Free energy of the spin-½ XY model in a field on the bilayer honeycomb lattice with two types of bond at T = 3

The infinite bilayer honeycomb lattice has sites A, B, C and D in each cell (x,y). With a bare letter meaning cell 0, the bonds of type 1 are the translates of A–B, A–C, A–C(−1,0), A–C(0,−1), B–D, B–D(−1,0) and B–D(0,−1); those of type 2 are the translates of C–D. Each site has Pauli matrices X, Y, Z, and H is the sum of −XᵢXⱼ − YᵢYⱼ over bonds of type 1, (1/2) XᵢXⱼ + (1/2) YᵢYⱼ over bonds of type 2 and −3 Zᵢ over sites. Bound f = −T ln tr e^(−H/T) per site.

Bounds are rounded outwards (lower ones down, upper ones up). Gaps and their scale Δ come from the printed numbers, and Δ is rounded up.

Cover the lattice with copies of a tile of N sites. The product of their Gibbs states gives Nf ≤ −T ln tr e^(−H_tile/T) + ⟨cut bonds⟩ (Gibbs–Bogoliubov). For a lower bound, put bonds related by H's symmetries in one class, and divide each coupling in the tile by the share of its class that the tiles keep. H is then the mean of that tiling's symmetric images, and as f is concave in H, Nf is at least the scaled tile's free energy.

The tile 1 = A, 2 = B, 3 = C, 4 = D has these levels, with Sᶻ = ΣZᵢ/2.
Sᶻ = 0: on ↑↑↓↓, ↑↓↑↓, ↑↓↓↑, ↓↑↑↓, ↓↑↓↑, ↓↓↑↑, [0, 0, −2, −2, 0, 0; 0, 0, 1, −2, 0, 0; −2, 1, 0, 0, −2, −2; −2, −2, 0, 0, 1, −2; 0, 0, −2, 1, 0, 0; 0, 0, −2, −2, 0, 0] gives −√17, −3, 0 (×2), 3, √17
Sᶻ = ±1: on ↑↑↑↓, ↑↑↓↑, ↑↓↑↑, ↓↑↑↑, [0, 1, −2, 0; 1, 0, 0, −2; −2, 0, 0, −2; 0, −2, −2, 0] gives −3, −2, 2, 3
Sᶻ = ±2: 0
These are without the field, which adds −6 Sᶻ.
The trace is e^(4) + e^(3) + e^(8/3) + e^(1.37) + e^(4/3) + … ≈ 105.65, and the cut bonds average zero, so f ≤ −3.4950. Scaling 1–3, 2–4 by 3 makes the trace e^(4.228) + e^(4.014) + e^(4) + e^(3.895) + e^(1) + … ≈ 236.925, so f ≥ −4.1009.

These are the bounds from the tiles found to keep the most squared coupling, with times that leave out that search.
N | bonds kept | f ≥ | f ≤ | time
4 | 4 of 8 | −4.1009 | −3.4950 | 0.02 s
8 | 10 of 16 | −3.8762 | −3.5317 | 0.05 s
12 | 18 of 24 | −3.7604 | −3.5686 | 2 s

Now order the sites by y, then x, then letter. Give each a shield, a few earlier sites, and let h be its bonds to earlier sites plus its field. By strong subadditivity, f is at least the mean over sites of ⟨h⟩ − T[S(site and shield) − S(shield)]. Each term alone is at least −T ln λmax(R), where R is e^(−h/T) traced over the site.
A has the earlier neighbours C(−1,0), C(0,−1), and R has eigenvalues 3.086, 3.475, 3.817, 4.206. Its shield then grows by D(−1,0), D(0,−1), C(1,−1).
B has the earlier neighbours A, D(−1,0), D(0,−1), and R has eigenvalues 3.273 (×2), 3.440 (×2), 3.693, 4.217, 5.059, 5.248. Its shield then grows by D(1,−1), C(1,−1).
C has the earlier neighbour A, and R has eigenvalues 3.273, 3.440. Its shield then grows by C(1,−1), B, D(1,−1), C(−1,0).
D has the earlier neighbours C, B, and R has eigenvalues 3.147, 3.322, 3.532, 3.707. Its shield then grows by D(1,−1), C(1,−1), D(−1,0).
So −(3/4) ln(4.206 × 5.248 × 3.440 × 3.707) gives f ≥ −4.24. The Markov entropy decomposition instead minimizes that mean over density matrices that agree wherever their images under H's symmetries overlap, with shields grown to k sites. Its gap to the best tiling's f ≤ −3.5686 is given relative to Δ = 1.58, the most that the best lower bound lets f lie below −T ln 2.
k | unknown averages | f ≥ | gap/Δ | time
1 | 34 | −3.7452 | 11% | 0.2 s
2 | 40 | −3.7094 | 8.9% | 0.2 s
3 | 97 | −3.6824 | 7.2% | 0.4 s
4 | 336 | −3.6649 | 6.1% | 1 s
5 | 1179 | −3.6589 | 5.7% | 13 s

These are some uncertified averages in the density matrices that attain those bounds, with a dash where none of them holds the sites.
average | k = 1 | k = 2 | k = 5
⟨XX⟩ on A, B | 0.236 | 0.247 | 0.158
⟨XX⟩ on A, C | 0.227 | 0.206 | 0.171
⟨XX⟩ on C, D | 0.020 | 0.028 | −0.041
⟨Z⟩ on A | 0.596 | 0.597 | 0.626
⟨Z⟩ on C | 0.623 | 0.648 | 0.655
⟨XX⟩ on C(−1,0), C(0,−1) | 0.335 | 0.165 | 0.060
⟨XX⟩ on A, D(−1,0) | 0.200 | 0.221 | 0.035
⟨XX⟩ on A, C(1,−1) | – | 0.317 | 0.059

With translations as the only lattice symmetry, k = 3 gives −3.7131. For comparison, the high-temperature series −T ln 2 − (101/16)T⁻¹ + (9881/384)T⁻³ is no bound. It is set beside the bounds on f here.
T | k = 3 ≥ | tiles ≤ | series
12 | −8.832 | −8.791 | −8.829
6 | −5.123 | −5.048 | −5.092
3 | −3.683 | −3.568 | −3.231
3/2 | −3.254 | −3.120 | 2.376
3/4 | −3.138 | −3.017 | 52.057